An acceptor in a spherical valence band under uniaxial strain

The Luttinger parameters are γ₁ = 1 and γ₂ = γ₃ = 0.25. With spin-3/2 matrices J, in effective atomic units, H = 0.8125p² − 0.25(p·J)² + 0.25J_z² − 1/r. Enclose E, the lowest level with F_z = L_z + J_z = 5/2 and odd parity, in the 3D continuum.

Bounds are rounded outwards (lower ones down, upper ones up). Gaps and percentages come from the printed numbers.

The bands' inverse masses are 0.5 and 1.5. At p = 0 the states J_z = 3/2, 1/2, −1/2, −3/2 have energies 0.5625, 0.0625, 0.0625 and 0.5625, so the lowest edge is E₀ = 0.0625. The kinetic energy is ½p·Gp for a 12×12 matrix G, whose symmetric choice has eigenvalues 0 (×4), 1.25 (×6) and 2.25 (×2). The momenta commute, so ½iε_abc J_c can be added to G_ab for free, which makes them 0.5 (×10) and 3.5 (×2).

The kinetic energy is at least 0.25p², and the sector's lowest Coulomb level has n = 2, so E ≥ −1/(2·0.5·2²) + 0.0625 ≥ −0.18750. From above, the trial function r e^(−λr) with nℓ, m, spin = 2p, 1, 3/2 has ⟨H⟩ = 0.55λ² − 0.5λ + 0.5625, and λ = 0.45 gives E ≤ 0.44888.

To prove E ≥ ε, show that H − ε has no negative eigenvalue. For a share t of the kinetic energy, write H − ε = [t(p² + λ²)/2 − 1/r] + W. The bracket is diagonal in the Sturmians, which are Coulomb functions with the common exponent λ and ⟨1/r⟩ = 1. Its entries are tλn − 1, with n = radial nodes + ℓ + 1, so only the first few are negative. W is a sum of squares ‖Xψ‖². Projecting each Xψ on a few Sturmians can only lower it, and leaves a finite matrix (Bazley–Fox).

Take t = 0.49, λ = 0.82 and ε = −0.10224, so that W = ½p·(G − 0.49)p + diag(0.500002, 0.000002, 0.000002, 0.500002). Drop the last term, which is positive. Let c₁ to c₆ be ψ's coefficients on (nℓ, m, spin) = (2p, 1, 3/2), (3p, 1, 3/2), (4p, 1, 3/2), (4f, 3, −1/2), (4f, 2, 1/2), (4f, 1, 3/2). The bracket is nonnegative on all others, and on these it gives
  −0.1964c₁² + 0.2054c₂² + 0.6072c₃² + 0.6072c₄² + 0.6072c₅² + 0.6072c₆².
Projected on n ≤ 3, the term in p·(G − t)p adds
  0.4173(c₁ + 0.003275c₂ − 0.3142c₃ + 0.8509c₄ − 0.6948c₅ + 0.3805c₆)²
  + 0.004096(c₂ + (√10/5)c₃ − (10√3/61)c₄ + (10√2/61)c₅ − (2√15/61)c₆)²
  + 0.002050(c₃)²
  + 0.01119(c₄ − 0.3678c₅ + (10√5/111)c₆)²
  + 0.007997(c₅ − 0.1265c₆)²
  + 0.006576(c₆)².
The sum has the diagonal 0.221, 0.210, 0.652, 0.921, 0.818, 0.675. Eliminating c₆ down to c₁ gives the pivots 0.675, 0.800, 0.828, 0.632, 0.209, 0.015. With no negative pivots, E ≥ −0.10224.

Now every square is projected on n ≤ N + 1 and ℓ ≤ max ℓ + 1. The upper bound is Rayleigh–Ritz's on n ≤ N, with its own λ, and both are checked in interval arithmetic.
N | max ℓ | functions | λ | t | lower | upper | gap/binding | seconds, given λ
2 | 1 | 1 | 0.6 | 0.47 | −0.023 | 0.45 | 12 | 0.08
3 | 2 | 2 | 0.5 | 0.49 | −0.001 | 0.45 | 11 | 0.09
4 | 3 | 6 | 0.45 | 0.47 | 0.0139 | 0.0240 | 0.25 | 0.1
6 | 5 | 18 | 0.4 | 0.49 | 0.02224 | 0.02257 | 0.0082 | 0.1
8 | 6 | 34 | 0.4 | 0.49 | 0.022436 | 0.022504 | 0.0017 | 0.1
11 | 7 | 74 | 0.4 | 0.49 | 0.0224541 | 0.0224589 | 1.2e-4 | 0.1
15 | 8 | 122 | 0.4 | 0.49 | 0.02245688 | 0.02245820 | 3.3e-5 | 0.2
21 | 9 | 242 | 0.4 | 0.49 | 0.022457259 | 0.022457369 | 2.7e-6 | 0.3
29 | 11 | 442 | 1 | 0.08 | 0.0224573472 | 0.0224573497 | 6.2e-8 | 0.8
The binding energy obeys 0.0400426503 ≤ E₀ − E ≤ 0.0400426528, and relative gaps use its lower end. The earlier lower bounds fall short of the best upper one by 524% (heaviest mass) and 311% (the worked projection).

Keeping only the lowest angular momenta, at N = 15 and the same λ, with t searched afresh:
max ℓ | its weight in ψ at N = 29 (uncertified) | lower | upper
1 | 0.0040 | none found | 0.4489
3 | 0.9770 | 0.011 | 0.0237
5 | 0.0186 | 0.022359 | 0.022493

The best Ritz function's moments (uncertified), with the first trial's in brackets, are ⟨1/r⟩ ≈ 0.0851 (0.225), ⟨r⟩ ≈ 13.5 (5.56), ⟨p²⟩ ≈ 0.117 (0.203), ⟨J_z⟩ ≈ −0.490 (1.50) and ⟨J_z²⟩ ≈ 0.260 (2.25).

Other levels, bounded the same way:
sector | level | lower | upper | level − E ≥ | ≤
F_z = 3/2, even | 1 | −0.16279 | −0.16255 | −0.18525 | −0.18500
F_z = 1/2, even | 1 | −0.554914 | −0.554852 | −0.577372 | −0.577309
F_z = 3/2, odd | 1 | −0.099748 | −0.099744 | −0.122206 | −0.122201

Varying the coefficient of J_z²:
coefficient of J_z² | E₀ | binding at least | at most
0 | 0 | 0.156299 | 0.156301
0.125 | 0.03125 | 0.044473 | 0.044478
0.25 | 0.0625 | 0.040042 | 0.040043
0.5 | 0.125 | 0.038981 | 0.038983
1 | 0.25 | 0.038555 | 0.038557